Completing the square for a quartic potential in three dimensions

(a) A particle in three dimensions has H = −∇² + V with V = r⁴/2 + r³/2 + 9r² (ħ²/2m = 1). E₀ is its lowest energy. Bound E₀ from below by factorizing H, and from above by a trial state.
(b) As in (a), with V = 4r⁴ + r³/2 + 9r².
(c) As in (a), with V = 9r⁴ + r³/2 + 9r².

Bounds are rounded outwards (lower ones down, upper ones up). Gaps, and the percentages by which bounds miss, come from the rounded numbers as printed.

(a) The ground state has no node, so work among radial states. Here ∇²ψ = ψ″ + 2ψ′/r, with weight r².

For real W(r), integrating ‖ψ′ + Wψ‖² by parts gives H = A†A + U, with A = d/dr + W and U = V + div W − W², where div W = W′ + 2W/r (it is enough to treat ψ that vanish near r = 0). As A†A ≥ 0, E₀ ≥ inf U, and a number lies under U if the difference can be written with no negative term.

With W = ar, U = r⁴/2 + r³/2 + (9 − a²)r² + 3a, and inf U is largest near a = 3.16. For W = 19r/6,
  div W = 19/2 and W² = 361r²/36
  U = r⁴/2 + r³/2 − 37r²/36 + 19/2
  U − 371/40 = r⁴/2 + r³/2 − 37r²/36 + 9/40 = (r − 2/3)²(r²/2 + 7r/6 + 1/18) + (1/4)(r − 8/9)² + 1/360 ≥ 0
so E₀ ≥ 371/40 = 9.275.

With W = br² + ar, U = (1/2 − b²)r⁴ + (1/2 − 2ab)r³ + (9 − a²)r² + 4br + 3a, and inf U is largest near a = 3.12 and b = 0.101. For W = 21r²/200 + 78r/25,
  div W = 21r/50 + 234/25 and W² = 441r⁴/40000 + 819r³/1250 + 6084r²/625
  U = 19559r⁴/40000 − 97r³/625 − 459r²/625 + 21r/50 + 234/25
  U − 467/50 = (r − 5/6)²(19559r²/40000 + 79171r/120000 + 4101/160000) + 1967r/432000 + 169/76800 ≥ 0
so E₀ ≥ 467/50 = 9.34.

Upper bound. The mean energy of any trial state is at least E₀. The state ψ = e^(−a²r²/2) has ⟨rⁿ⁺²⟩/⟨rⁿ⟩ = (n + 3)/(2a²) and ⟨r⟩ = 2/(√π·a), and kinetic energy 3a²/2. So ⟨H⟩ = 3a²/2 + 15/(8a⁴) + 2/(√π·a³) + 27/(2a²), which has a minimum near a = 1.80, and a = 9/5 gives E₀ ≤ 243/50 + 3125/17496 + 250/(729√π) + 25/6 < 9.3988.

So 9.3400 ≤ E₀ ≤ 9.3988, a gap of 0.63% of the zero-point energy. Numerically (uncertified) E₀ ≈ 9.39739. On the same scale the lower bounds 9.2750 and 9.3400 miss it by 1.3% and 0.61%, and the upper by 0.015%. In the numerical state, and for the last W, ⟨A†A⟩ makes up 1% of E₀ − 467/50 and ⟨U − 467/50⟩ the other 99%.

(b) With W = ar, U = 4r⁴ + r³/2 + (9 − a²)r² + 3a, and inf U is largest near a = 3.58. For W = 7r/2,
  div W = 21/2 and W² = 49r²/4
  U = 4r⁴ + r³/2 − 13r²/4 + 21/2
  U − 199/20 = 4r⁴ + r³/2 − 13r²/4 + 11/20 = (r − 3/5)²(4r² + 53r/10 + 131/100) + (9/25)(r − 7/15)² ≥ 0
so E₀ ≥ 199/20 = 9.95.

With W = br² + ar, U = (4 − b²)r⁴ + (1/2 − 2ab)r³ + (9 − a²)r² + 4br + 3a, and inf U is largest near a = 3.41 and b = 0.428. For W = 2r²/5 + 17r/5,
  div W = 8r/5 + 51/5 and W² = 4r⁴/25 + 68r³/25 + 289r²/25
  U = 96r⁴/25 − 111r³/50 − 64r²/25 + 8r/5 + 51/5
  U − 51/5 = 96r⁴/25 − 111r³/50 − 64r²/25 + 8r/5 = r(r − 2/3)²(96r/25 + 2) + (9/10)r(r − 8/9)² ≥ 0
so E₀ ≥ 51/5 = 10.2.

Upper bound. The state ψ = e^(−a²r²/2) has ⟨rⁿ⁺²⟩/⟨rⁿ⟩ = (n + 3)/(2a²) and ⟨r⟩ = 2/(√π·a), and kinetic energy 3a²/2. So ⟨H⟩ = 3a²/2 + 15/a⁴ + 2/(√π·a³) + 27/(2a²), which has a minimum near a = 1.96, and a = 31/16 gives E₀ ≤ 2883/512 + 983040/923521 + 8192/(29791√π) + 3456/961 < 10.447.

So 10.200 ≤ E₀ ≤ 10.447, a gap of 2.4% of the zero-point energy. Numerically (uncertified) E₀ ≈ 10.4257. On the same scale the lower bounds 9.950 and 10.200 miss it by 4.6% and 2.2%, and the upper by 0.20%. In the numerical state, and for the last W, ⟨A†A⟩ makes up 4% of E₀ − 51/5 and ⟨U − 51/5⟩ the other 96%.

(c) With W = ar, U = 9r⁴ + r³/2 + (9 − a²)r² + 3a, and inf U is largest near a = 4.02. For W = 4r,
  div W = 12 and W² = 16r²
  U = 9r⁴ + r³/2 − 7r² + 12
  U − 43/4 = 9r⁴ + r³/2 − 7r² + 5/4 = (r − 3/5)²(9r² + 113r/10 + 3211/1100) + (441/1100)(r − 74/105)² ≥ 0
so E₀ ≥ 43/4 = 10.75.

With W = br² + ar, U = (9 − b²)r⁴ + (1/2 − 2ab)r³ + (9 − a²)r² + 4br + 3a, and inf U is largest near a = 3.72 and b = 0.758. For W = 5r²/8 + 15r/4,
  div W = 5r/2 + 45/4 and W² = 25r⁴/64 + 75r³/16 + 225r²/16
  U = 551r⁴/64 − 67r³/16 − 81r²/16 + 5r/2 + 45/4
  U − 133/12 = r(r − 2/3)²(551r/64 + 175/24) + (5/6)(r − 4/9)² + 1/486 ≥ 0
so E₀ ≥ 133/12 > 11.083.

Upper bound. The state ψ = e^(−a²r²/2) has ⟨rⁿ⁺²⟩/⟨rⁿ⟩ = (n + 3)/(2a²) and ⟨r⟩ = 2/(√π·a), and kinetic energy 3a²/2. So ⟨H⟩ = 3a²/2 + 135/(4a⁴) + 2/(√π·a³) + 27/(2a²), which has a minimum near a = 2.11, and a = 21/10 gives E₀ ≤ 1323/200 + 12500/7203 + 2000/(9261√π) + 150/49 < 11.534.

So 11.083 ≤ E₀ ≤ 11.534, a gap of 3.9% of the zero-point energy. Numerically (uncertified) E₀ ≈ 11.4948. On the same scale the lower bounds 10.750 and 11.083 miss it by 6.5% and 3.6%, and the upper by 0.34%. In the numerical state, and for the last W, ⟨A†A⟩ makes up 6% of E₀ − 133/12 and ⟨U − 133/12⟩ the other 94%.